Conditions for an energy difference from 2-RDM bounds: one C=C bond and two C–H σ bonds of allylamine with its C2–H7 bond stretched to 1.20 Å

Allylamine (C₃H₇N, SMILES C=CCN, with its heavy atoms numbered from the left), with its C2–H7 bond stretched from 1.08 to 1.20 Å. Bond lengths in Å: C1–C2 1.32; C1–H6 1.08. We keep 8 electrons in 8 localized RHF/6-31G* orbitals, and freeze the other 24. Filled in the mean field: 1 = σ(C1–C2), 2 = σ(C1–H6), 3 = σ(C2–H7), 4 = π(C1–C2). Empty: 5 = π*(C1–C2), 6 = σ*(C2–H7), 7 = σ*(C1–H6), 8 = σ*(C1–C2).

H = Σ h_pq E_pq + ½ Σ (pq|rs)(E_pq E_rs − δ_qr E_ps), where E_pq = a_p†a_q + b_p†b_q, and a and b annihilate up and down electrons. Our bounds are for this finite model, defined by these rounded integrals, with h_pq = h_qp, (pq|rs) = (qp|rs) = (rs|pq) and all others zero. Repulsion integrals under 15 were replaced by their mean field. All energies are in millihartree.
h11 = −4252, h22 = −3361, h33 = −3209, h44 = −3238, h55 = −3049, h66 = −2530, h77 = −2487, h88 = −2896, h12 = −138, h13 = −99, h16 = −28, h17 = −57, h18 = −7, h23 = 79, h26 = 7, h27 = −425, h28 = −134, h34 = 1, h36 = −436, h37 = 11, h38 = 130, h45 = −7, h57 = 1, h58 = −2, h67 = 71, h68 = 54, h78 = −50
(11|11) = 775, (11|22) = 410, (11|33) = 398, (11|44) = 523, (11|55) = 522, (11|66) = 424, (11|77) = 426, (11|88) = 690, (22|22) = 699, (22|33) = 217, (22|44) = 373, (22|55) = 391, (22|66) = 227, (22|77) = 646, (22|88) = 423, (33|33) = 655, (33|44) = 355, (33|55) = 387, (33|66) = 618, (33|77) = 225, (33|88) = 408, (44|44) = 456, (44|55) = 465, (44|66) = 364, (44|77) = 373, (44|88) = 502, (55|55) = 503, (55|66) = 399, (55|77) = 393, (55|88) = 528, (66|66) = 632, (66|77) = 233, (66|88) = 434, (77|77) = 649, (77|88) = 438, (88|88) = 671
(14|14) = 68, (15|15) = 24, (16|16) = 20, (17|17) = 19, (18|18) = 142, (24|24) = 18, (25|25) = 23, (27|27) = 157, (28|28) = 20, (34|34) = 15, (35|35) = 23, (36|36) = 160, (38|38) = 18, (45|45) = 134, (48|48) = 28, (56|56) = 19, (57|57) = 18, (58|58) = 42, (68|68) = 24, (78|78) = 23
(11|23) = −18, (11|27) = 103, (11|28) = 32, (11|36) = 109, (11|38) = −30, (22|12) = 23, (22|13) = −15, (22|16) = −15, (22|17) = 28, (22|18) = 82, (22|26) = 33, (22|36) = 38, (22|37) = −21, (22|38) = −19, (22|45) = 108, (33|13) = 23, (33|16) = 29, (33|18) = −79, (33|26) = −20, (33|27) = 35, (33|28) = 19, (33|37) = 31, (33|45) = −103, (44|27) = 75, (44|28) = 17, (44|36) = 78, (44|38) = −16, (55|27) = 85, (55|36) = 95, (66|13) = 17, (66|16) = 22, (66|18) = −91, (66|26) = −20, (66|27) = 36, (66|28) = 21, (66|37) = 29, (66|45) = −106, (77|12) = 15, (77|17) = 20, (77|18) = 90, (77|26) = 29, (77|36) = 38, (77|37) = −21, (77|38) = −20, (77|45) = 105, (88|23) = −15, (88|27) = 107, (88|28) = 23, (88|36) = 114, (88|38) = −21, (88|67) = 17
(13|16) = 15, (14|25) = 18, (14|35) = −17, (14|58) = 48, (15|48) = 26, (16|68) = −18, (17|78) = 18, (18|27) = 37, (18|36) = −39, (18|45) = 105, (24|25) = 20, (24|57) = 15, (25|57) = 18, (27|45) = 35, (28|78) = 17, (34|35) = −18, (35|56) = 19, (36|45) = −39, (38|68) = 17

Let Δ be the energy of the lowest doublet with 7 electrons less that of the lowest singlet with 8, which is an ionization energy within these orbitals. The difference of two lower bounds only estimates Δ. A rigorous window takes each lower bound against the other state's upper bound, so its width is the sum of the two gaps. Which conditions narrow it? The variational 2-RDM (two-electron reduced density matrix) lower bound, or bootstrap, is a semidefinite program. Its unknowns are the one- and two-body moments (expectation values), and it minimizes ⟨H⟩ under conditions that the true state meets. The moments that it finds, the minimizer, need not be those of any state. They can be taken real, and averaged over spin rotations. For an open shell, averaging over rotations makes the program smaller but the bound weaker. We start with the sum rules ⟨N⟩ = 8, ⟨E_pq N⟩ = 8⟨E_pq⟩ and ⟨S²⟩ = 0 for the singlet, or ⟨N⟩ = 7, ⟨E_pq N⟩ = 7⟨E_pq⟩ and ⟨S²⟩ = ¾ for the doublet, and with ⟨O†O⟩ ≥ 0 for every O that removes two electrons (the P condition), adds two (Q) or moves one (G). At each step we try further conditions, going on to larger ones, up to a limit, if none gains much. We shortlist them by their results, and from that list keep for both states the cheapest that narrows the window at least half as much as the best. Where a cost differs between the states we give the larger.

For orbital 1, say, α1 = a1†a1, β1 = b1†b1, α1′ = 1 − α1, n1 = E11, m1 = 2 − n1, q1 = n1 − 1, S1 is its spin, and s1 and d1 project on single and double occupation. Numbers are computed in floating point unless they are called proved. Proved bounds are rounded outwards. Unproved energies and gains can be off by 1 in their last digit, as we round them so that they add up. Working uses the printed numbers, an expectation value given without working uses the unrounded moments, and a 0 may be a small number rounded.

The upper bounds come from trial states. Their main configurations are given as the number of electrons in each orbital, with their weights rounded down.
With 8 electrons, the lowest singlet eigenvector is at −16718.420, with 22220000 94.2%, 22202000 2.6%, 22020200 1.0%, 20220020 0.69%, 12211001 0.68%, 02220002 0.22%.
With 7 electrons, the lowest doublet eigenvector is at −16331.321, with 22210000 94.8%, 22110100 1.2%, 22010200 0.87%, 21210010 0.83%, 20210020 0.62%, 12201001 0.48%.
They put Δ at 387.099.

Step 1. P, Q and G leave gaps of 6.784 and 12.243. So the difference of the two lower bounds has an error of −5.459, and the window on Δ has width 19.027.

We look at the singlet. We show a few of the moments, rounded, in units of 10⁻⁴. We mostly pick ones that differ a lot from the trial state's, or that a test below depends on.
moment | meaning | trial state | minimizer
d8 | σ*(C1–C2) doubly occupied | 28 | 41
m3m4 | holes in σ(C2–H7) times holes in π(C1–C2) | 30 | 293
m3n5 | holes in σ(C2–H7) times electrons in π*(C1–C2) | 37 | 337
n5n6 | electrons in π*(C1–C2) times electrons in σ*(C2–H7) | 30 | 302
S5·S8 | spin correlation of π*(C1–C2) and σ*(C1–C2) | −33 | −48
E54² | a pair from π(C1–C2) to π*(C1–C2) | −3214 | −3358
E51E84 | electrons from σ(C1–C2) to π*(C1–C2) and from π(C1–C2) to σ*(C1–C2) | 73 | −41
Against the trial state, the minimizer changes the terms of H that move no electrons by +10.24. Among the others, it saves most on moving two electrons from σ(C1–C2) and π(C1–C2) to π*(C1–C2) and σ*(C1–C2) (−2.34), then a pair from π(C1–C2) to π*(C1–C2) (−1.92), then a pair from σ(C1–H6) to σ*(C1–H6) (−1.60).
With K = n5 + n6 + n7 + n8 electrons excited, ⟨K(K − 1)⟩/⟨K⟩ would be 1 for double excitations alone. It is 1.08 in the trial state and 2.35 in the minimizer, whose excitations come in larger bunches.

To find the numbered tests, we scan thousands of simple inequalities at the minimizer, and pick a few that it breaks, favouring short ones with a large estimated gain. For contrast, we sometimes add one that it meets.

(1) The spin of σ*(C1–C2) can't pair fully with σ(C1–C2) and π*(C1–C2) at once. They have spin j ≤ 1, and its product with a spin ½ is at least −(j + 1)/2. So S8·(S1 + S5) ≥ −s8.
⟨s8 + S1·S8 + S5·S8⟩ = 73 + (−46) + (−48) = −21, which is impossible. The trial state gives 3.6.

We look at the doublet.
moment | meaning | trial state | minimizer
d8 | σ*(C1–C2) doubly occupied | 27 | 46
s4 | π(C1–C2) singly occupied | 9910 | 9781
m3n5 | holes in σ(C2–H7) times electrons in π*(C1–C2) | 44 | 279
S4·S8 | spin correlation of π(C1–C2) and σ*(C1–C2) | 1 | 37
E51E84 | electrons from σ(C1–C2) to π*(C1–C2) and from π(C1–C2) to σ*(C1–C2) | 205 | −172
Against the trial state, the minimizer changes the terms of H that move no electrons by +21.56. Among the others, it saves most on moving two electrons from σ(C1–C2) and π(C1–C2) to π*(C1–C2) and σ*(C1–C2) (−4.92), then an electron from π(C1–C2) to π*(C1–C2) (−3.72), then a pair from σ(C1–C2) to σ*(C1–C2) (−2.86).

(2) The spin of π(C1–C2) can couple to σ*(C1–C2) only while that holds one electron, and S4·S8 is −¾ in a singlet and ¼ in a triplet. So S4·S8 ≤ ¼ s8.
⟨¼ s8 − S4·S8⟩ = ¼(80) − 37 = −17, which is impossible. The trial state gives 18.5. Mixing in 17/35.5 ≈ 48% of the trial state would repair it, so alone it can close at most that much of the gap.

Erdahl's T1 condition is ⟨O†O + OO†⟩ ≥ 0 for any sum O of products of three annihilators. The three-body terms cancel.
(3) This tests the spins and occupations of σ(C1–C2), π(C1–C2) and σ*(C1–C2) with the T1 operators u = a1a4b8 and v = a1b4a8, writing (u,v) for ⟨u†v + vu†⟩.
(u,u) = ⟨α1α4β8 + α1′α4′β8′⟩ = ⟨α1′ − α1′α4 − α1′β8 + α4β8⟩ = 96 − 65 − 48 + 26 = 9
(v,v) = ⟨α1β4α8 + α1′β4′α8′⟩ = ⟨α1′ − α1′β4 − α1′α8 + β4α8⟩ = 96 − 40 − 79 + 26 = 3
(u,v) = ⟨−a4†b8†b4a8⟩ = 25
For O = u − v, (O,O) = 9 + 3 − 2(25) = −38, which is impossible. The trial state gives 42.

T2 is like T1, but for products of a creator followed by two annihilators. T2′ extends T2 by letting each of its two squares add its own single annihilators, on any of the same orbitals, to O. Braces limit O to some orbitals. Three sets in braces give the orbitals for each of O's three factors. Doublet or quartet limits O to that spin. We can ask that a few orbitals have a positive reduced density matrix, with only the electron numbers and spins that the other orbitals can complete. Its higher moments are new unknowns, shared with any other condition on those orbitals.
A condition's cost is its number of Lagrange multipliers: one for an equation or inequality, and r(r + 1)/2 for each spin block with r rows, which makes 6304 for P, Q and G. Its gain is the rise in the bound when we add it and solve again.
To search for good orbitals for a type of condition, we estimate the gains of many choices for one state, solve with up to three of the most promising, and list the best for that state. Other candidates may just take the orbitals of a numbered test. In all we solve with 19 conditions, and list 13.
condition | cost | singlet's gain | doublet's gain | error | width
(2) alone | 1 | 0.132 | 0.096 | −5.495 | 18.799
(2) for every choice of orbitals | 56 | 0.260 | 0.097 | −5.622 | 18.670
density matrix of {1,5,8} | 105 | 0.887 | 0.463 | −5.883 | 17.677
density matrix of {1,4,8} | 105 | 0.495 | 0.103 | −5.851 | 18.429
(1) for every choice of orbitals | 168 | 0.387 | 0.000 | −5.846 | 18.640
T2′ on {5,8}†{4,5,8}{4,5,8} | 321 | 0.119 | 0.251 | −5.327 | 18.657
density matrices of {1,2,8}, {1,4,8}, {1,5,8} and {4,5,8} | 420 | 1.129 | 1.008 | −5.580 | 16.890
density matrix of {1,3,6,8} | 945 | 1.187 | 1.260 | −5.386 | 16.580
doublet T2 on {2,3,5,8}†{5,8}{1,4,6} | 1176 | 0.801 | 0.879 | −5.381 | 17.347
doublet T1 on {1,3,6}{5,6,8}{1,3,4,5,6} | 1275 | 1.851 | 1.414 | −5.896 | 15.762
density matrices of {1,2,7,8} and {1,3,6,8} | 1890 | 2.401 | 2.334 | −5.526 | 14.292
T1 on {1,2,3,4,5,8} | 2695 | 2.621 | 2.974 | −5.106 | 13.432
T2′ on {2,4,5,8}†{1,4,5,8}{1,4,5,8} | 3075 | 1.280 | 1.558 | −5.181 | 16.189
We keep doublet T1 on {1,3,6}{5,6,8}{1,3,4,5,6}, and the gaps become 4.933 and 10.829.

Step 2. The doublet has the larger gap.
moment | meaning | trial state | minimizer
m2m3 | holes in σ(C1–H6) times holes in σ(C2–H7) | 9 | 223
m3n7 | holes in σ(C2–H7) times electrons in σ*(C1–H6) | 9 | 223
S2·S4 | spin correlation of σ(C1–H6) and π(C1–C2) | 0 | 38
E54m2 | an electron from π(C1–C2) to π*(C1–C2), times holes in σ(C1–H6) | −12 | 59
E51E84 | electrons from σ(C1–C2) to π*(C1–C2) and from π(C1–C2) to σ*(C1–C2) | 205 | −206

The negative eigenvalues of the whole T1 matrix, over spin orbitals, add up to −2353 in those units, with most weight on products of the orbitals 445 (6%), 125 (5%), 247 (5%) and 128 (4%). Those of T2 add up to −11129, led by 5†18 (2%), 5†27 (2%), 5†25 (2%) and 5†15 (2%).

(4) This tests the amplitude for moving an electron from π(C1–C2) to π*(C1–C2) with the T1 operators u = a2b4a7, v = a2b5a7 and w = b2a4a7.
(u,u) = ⟨α2β4α7 + α2′β4′α7′⟩ = ⟨α2′ − α2′β4 − α2′α7 + β4α7⟩ = 185 − 99 − 133 + 47 = 0
(v,v) = ⟨α2β5α7 + α2′β5′α7′⟩ = ⟨α2′ − α2′β5 − α2′α7 + β5α7⟩ = 185 − 58 − 133 + 42 = 36
(w,w) = ⟨β2α4α7 + β2′α4′α7′⟩ = ⟨β2′ − β2′α4 − β2′α7 + α4α7⟩ = 185 − 99 − 84 + 62 = 64
(u,v) = ⟨−b5†b4α2′ + b5†b4α7⟩ = −21 + (−11) = −32
(u,w) = ⟨−a2†b4†b2a4⟩ = 25
(v,w) = ⟨−a2†b5†b2a4⟩ = 13
For O = 3u + 2v − w, (O,O) = 9(0) + 4(36) + 64 + 12(−32) − 6(25) − 4(13) = −378, which is impossible. The trial state gives 98.

We solve with 9 conditions, and list 7.
condition | cost | singlet's gain | doublet's gain | error | width
T1 on {2}{7}{4,5} | 13 | 0.018 | 0.175 | −5.739 | 15.569
density matrix of {1,2,7,8} | 945 | 1.052 | 1.105 | −5.843 | 13.605
density matrix of {1,4,5,8} | 945 | 0.812 | 1.952 | −4.756 | 12.998
density matrix of {2,4,5,7} | 945 | 0.935 | 1.564 | −5.267 | 13.263
T1 on {4,5}{1,2,4,8}{1,4,7,8} | 997 | 0.474 | 1.413 | −4.957 | 13.875
density matrices of {1,2,7,8} and {1,4,5,8} | 1890 | 1.729 | 3.279 | −4.346 | 10.754
doublet T2 on {1,2,4,5,7,8}†{2,4}{2,4,5,7} | 2628 | 0.749 | 0.826 | −5.819 | 14.187
We keep the density matrix of {1,4,5,8}, and the gaps become 4.121 and 8.877.

Step 3. The doublet has the larger gap.
moment | meaning | trial state | minimizer
s4 | π(C1–C2) singly occupied | 9910 | 9780
m2n7 | holes in σ(C1–H6) times electrons in σ*(C1–H6) | 360 | 434
m3n7 | holes in σ(C2–H7) times electrons in σ*(C1–H6) | 9 | 237
q4n7 | excess electrons in π(C1–C2) times electrons in σ*(C1–H6) | −10 | −80
E54 | an electron from π(C1–C2) to π*(C1–C2) | 58 | 76

(5) X = β4 + α7 − α2′ takes integer values, so X(X − 1) ≥ 0.
⟨½X(X − 1)⟩ = ⟨α2′ − α2′β4 − α2′α7 + β4α7⟩ = 179 − 98 − 133 + 42 = −10, which is impossible. The trial state gives 4.2. So alone it can close at most 10/14.2 ≈ 70% of the gap.

(6) This tests the amplitude for moving an electron from π(C1–C2) to π*(C1–C2) with the T1 operators u = a2b4a7, v = a2b5a7 and w = a2a5b7.
(u,u) = ⟨α2β4α7 + α2′β4′α7′⟩ = ⟨α2′ − α2′β4 − α2′α7 + β4α7⟩ = 179 − 98 − 133 + 42 = −10, which is already impossible
(v,v) = ⟨α2β5α7 + α2′β5′α7′⟩ = ⟨α2′ − α2′β5 − α2′α7 + β5α7⟩ = 179 − 56 − 133 + 45 = 35
(w,w) = ⟨α2α5β7 + α2′α5′β7′⟩ = ⟨α2′ − α2′α5 − α2′β7 + α5β7⟩ = 179 − 61 − 84 + 45 = 79
(u,v) = ⟨−b5†b4α2′ + b5†b4α7⟩ = −17 + (−8) = −25
(u,w) = ⟨−a5†b7†b4a7⟩ = −7
(v,w) = ⟨−a5†b7†b5a7⟩ = 5
For O = 9u + 4v + w, (O,O) = 81(−10) + 16(35) + 79 + 72(−25) + 18(−7) + 8(5) = −2057, which is impossible. The trial state gives 378.

We solve with 16 conditions, and list 10.
condition | cost | singlet's gain | doublet's gain | error | width
(5) alone | 1 | 0.000 | 0.065 | −4.691 | 12.933
T1 on {2}{7}{4,5} | 13 | 0.010 | 0.311 | −4.455 | 12.677
density matrix of {2,4,7} | 105 | 0.207 | 0.224 | −4.739 | 12.567
doublet T1 on {2,7}{1,2,4}{1,3,4,5,7} | 820 | 0.631 | 0.857 | −4.530 | 11.510
T1 on {1,2}{2,5,7}{1,4,5,7,8} | 925 | 0.543 | 0.952 | −4.347 | 11.503
density matrices of {1,2,7,8} and {1,3,6,8} | 1890 | 1.205 | 2.143 | −3.818 | 9.650
T2′ on {2,4,5,7}†{2,3,7}{2,4,7} | 2511 | 0.466 | 0.525 | −4.697 | 12.007
T1 on {1,2,4,5,7,8} | 2695 | 1.316 | 1.751 | −4.321 | 9.931
T1 on {1,2,3,4,5,6,7} | 6958 | 1.637 | 2.304 | −4.089 | 9.057
T2′ on {1,2,3,4,5,7,8}†{2,4}{2,3,5,7} | 8365 | 0.800 | 1.488 | −4.068 | 10.710
We keep the density matrices of {1,2,7,8} and {1,3,6,8}, and the gaps become 2.916 and 6.734.

Step 4. The doublet has the larger gap. The unit is now 10⁻⁵.
moment | meaning | trial state | minimizer
m2m3 | holes in σ(C1–H6) times holes in σ(C2–H7) | 91 | 2145
m2n6 | holes in σ(C1–H6) times electrons in σ*(C2–H7) | 87 | 1650
m2n7 | holes in σ(C1–H6) times electrons in σ*(C1–H6) | 3601 | 4145
m3n7 | holes in σ(C2–H7) times electrons in σ*(C1–H6) | 88 | 2000
E54 | an electron from π(C1–C2) to π*(C1–C2) | 582 | 765

(7) X = α2′ + α3′ − α6 − α7 takes integer values, so X(X − 1) ≥ 0.
⟨½X(X − 1)⟩ = ⟨α6 + α7 + α2′α3′ − α2′α6 − α2′α7 − α3′α6 − α3′α7 + α6α7⟩ = 1795 + 1315 + 555 − 451 − 1294 − 1768 − 543 + 320 = −71, which is impossible. The trial state gives 15.5. So alone it can close at most 71/86.5 ≈ 82% of the gap.

(8) This tests the amplitude for moving an electron from π(C1–C2) to π*(C1–C2) with the T1 operators u = a2b4a7, v = a2b5a7 and w = b1a4a7.
(u,u) = ⟨α2β4α7 + α2′β4′α7′⟩ = ⟨α2′ − α2′β4 − α2′α7 + β4α7⟩ = 1704 − 964 − 1294 + 465 = −89, which is already impossible
(v,v) = ⟨α2β5α7 + α2′β5′α7′⟩ = ⟨α2′ − α2′β5 − α2′α7 + β5α7⟩ = 1704 − 451 − 1294 + 297 = 256
(w,w) = ⟨β1α4α7 + β1′α4′α7′⟩ = ⟨β1′ − β1′α4 − β1′α7 + α4α7⟩ = 858 − 292 − 84 + 615 = 1097
(u,v) = ⟨−b5†b4α2′ + b5†b4α7⟩ = −122 + (−101) = −223
(u,w) = ⟨−a2†b4†b1a4⟩ = −184
(v,w) = ⟨−a2†b5†b1a4⟩ = 38
For O = 6u + 3v + w, (O,O) = 36(−89) + 9(256) + 1097 + 36(−223) + 12(−184) + 6(38) = −9811, which is impossible. The trial state gives 2407. So alone it can close at most 9811/12218 ≈ 80% of the gap.

(9) An orbital that is empty or doubly occupied acts as a spin ½ (Anderson's pseudospin), which adding a pair flips. W = ¼[(n3 − 1)(n4 − 1) − (E34² + E43²)] is a product of the pseudospins of σ(C2–H7) and π(C1–C2). It is ¼ or −¾ if neither is singly occupied, and otherwise 0. So W ≤ ¼(1 − s4).
⟨¼(1 − s4) − W⟩ = ⟨¼ − ¼ q4 − ¼ s4 + ¼ m3q4 + ½ E43²⟩ = 25000 − ¼(147) − ¼(98313) + ¼(−292) + ½(−290) = 167, so it holds. The trial state gives 341.

We solve with 12 conditions, and list 9.
condition | cost | singlet's gain | doublet's gain | error | width
(7) alone | 1 | 0.000 | 0.041 | −3.777 | 9.609
(8) alone | 1 | 0.000 | 0.146 | −3.672 | 9.504
T1 on {7}{1,2}{4,5} | 46 | 0.048 | 0.212 | −3.654 | 9.390
density matrices of {2,4,5}, {2,5,7}, {2,6,7} and {4,5,7} | 420 | 0.413 | 0.337 | −3.894 | 8.900
density matrix of {2,4,5,7} | 945 | 0.531 | 1.268 | −3.081 | 7.851
density matrix of {2,3,6,7} | 945 | 0.456 | 0.875 | −3.399 | 8.319
doublet T2 on {1,2,3,4,5,7}†{2,7}{4,5,7} | 2211 | 0.422 | 0.705 | −3.535 | 8.523
T2′ on {1,2,4,5,7}†{2,7}{2,4,5} | 2470 | 0.437 | 0.671 | −3.584 | 8.542
T1 on {1,2,3,4}{2,3,4,5,7}{4,5,6,7,8} | 8268 | 0.971 | 1.755 | −3.034 | 6.924
We keep the density matrix of {2,4,5,7}, and the gaps become 2.385 and 5.466.

Step 5. The doublet has the larger gap. The unit is now 10⁻⁴.
moment | meaning | trial state | minimizer
m1n8 | holes in σ(C1–C2) times electrons in σ*(C1–C2) | 164 | 185
m2m3 | holes in σ(C1–H6) times holes in σ(C2–H7) | 9 | 222
m2n6 | holes in σ(C1–H6) times electrons in σ*(C2–H7) | 9 | 210
E54 | an electron from π(C1–C2) to π*(C1–C2) | 58 | 74
E41E53 | electrons from σ(C1–C2) to π(C1–C2) and from σ(C2–H7) to π*(C1–C2) | 300 | 774

(10) This tests the amplitude for moving two electrons from σ(C1–C2) and σ(C2–H7) to π(C1–C2) and π*(C1–C2) with the T1 operators u = a1a3a8, v = a1a2a8 and w = a4a5a8.
(u,u) = ⟨α1α3α8 + α1′α3′α8′⟩ = ⟨α8 + α1′α3′ − α1′α8 − α3′α8⟩ = 72 + 15 − 61 − 17 = 9
(v,v) = ⟨α1α2α8 + α1′α2′α8′⟩ = ⟨α8 + α1′α2′ − α1′α8 − α2′α8⟩ = 72 + 14 − 61 − 16 = 9
(w,w) = ⟨α4α5α8 + α4′α5′α8′⟩ = ⟨1 − α4 − α5 − α8 + α4α5 + α4α8 + α5α8⟩ = 10000 − 4999 − 73 − 72 + 21 + 25 + 14 = 4916
(u,v) = ⟨−a3†a2α1′ + a3†a2α8⟩ = −4 + 10 = 6
(u,w) = ⟨a4†a5†a3a1⟩ = 202
(v,w) = ⟨a4†a5†a2a1⟩ = −165
For O = 13u − 12v − w, (O,O) = 169(9) + 144(9) + 4916 − 312(6) − 26(202) + 24(−165) = −3351, which is impossible. The trial state gives 2689. So alone it can close at most 3351/6040 ≈ 55% of the gap.

We solve with 8 conditions, and list 6.
condition | cost | singlet's gain | doublet's gain | error | width
(10) alone | 1 | 0.000 | 0.091 | −2.990 | 7.760
density matrices of {1,5,6}, {2,6,7}, {3,5,6} and {3,6,7} | 420 | 0.275 | 0.383 | −2.973 | 7.193
doublet T2 on {3,5,6,7}†{3,6}{3,4,5,6,7} | 2080 | 0.096 | 0.216 | −2.961 | 7.539
T2′ on {2,3,6,7}†{2,3,6}{3,6,7} | 2380 | 0.226 | 0.331 | −2.976 | 7.294
T2′ on {2,3,4,6}†{2,3,4}{3,5,6,7} | 6450 | 0.240 | 0.192 | −3.129 | 7.419
doublet T1 on {2,3,4,6}{1,2,3,4,7}{1,2,5,6,7,8} | 8256 | 0.375 | 0.700 | −2.756 | 6.776
We keep the density matrices of {1,5,6}, {2,6,7}, {3,5,6} and {3,6,7}, and the gaps become 2.110 and 5.083.

In one more step we find no promising test that differs much from the earlier ones. We solve with 8 conditions, but the one that we would keep narrows the window by only 11%. We stop without it.

For comparison, P, Q and G would leave 1.640 and 5.194 with all of T1 at a cost of 15792, or 0.164 and 0.325 with all of T2′ at a cost of 164856.

For the member of the multiplet with Sz = S, which S₊ annihilates, instead of the average over rotations, P, Q and G alone would cost 18200 and leave an energy gap of 6.804 for the doublet.

For the conditions that we kept, the Lagrange multipliers write H as a constant plus terms with nonnegative expectation values (a sum-of-squares certificate, too long to print). Rounding them and the trial states, checking in exact arithmetic and rounding the result outwards proves −16720.532 ≤ E(singlet) ≤ −16718.420 and −16336.406 ≤ E(doublet) ≤ −16331.321.
So 382.014 ≤ Δ ≤ 389.211.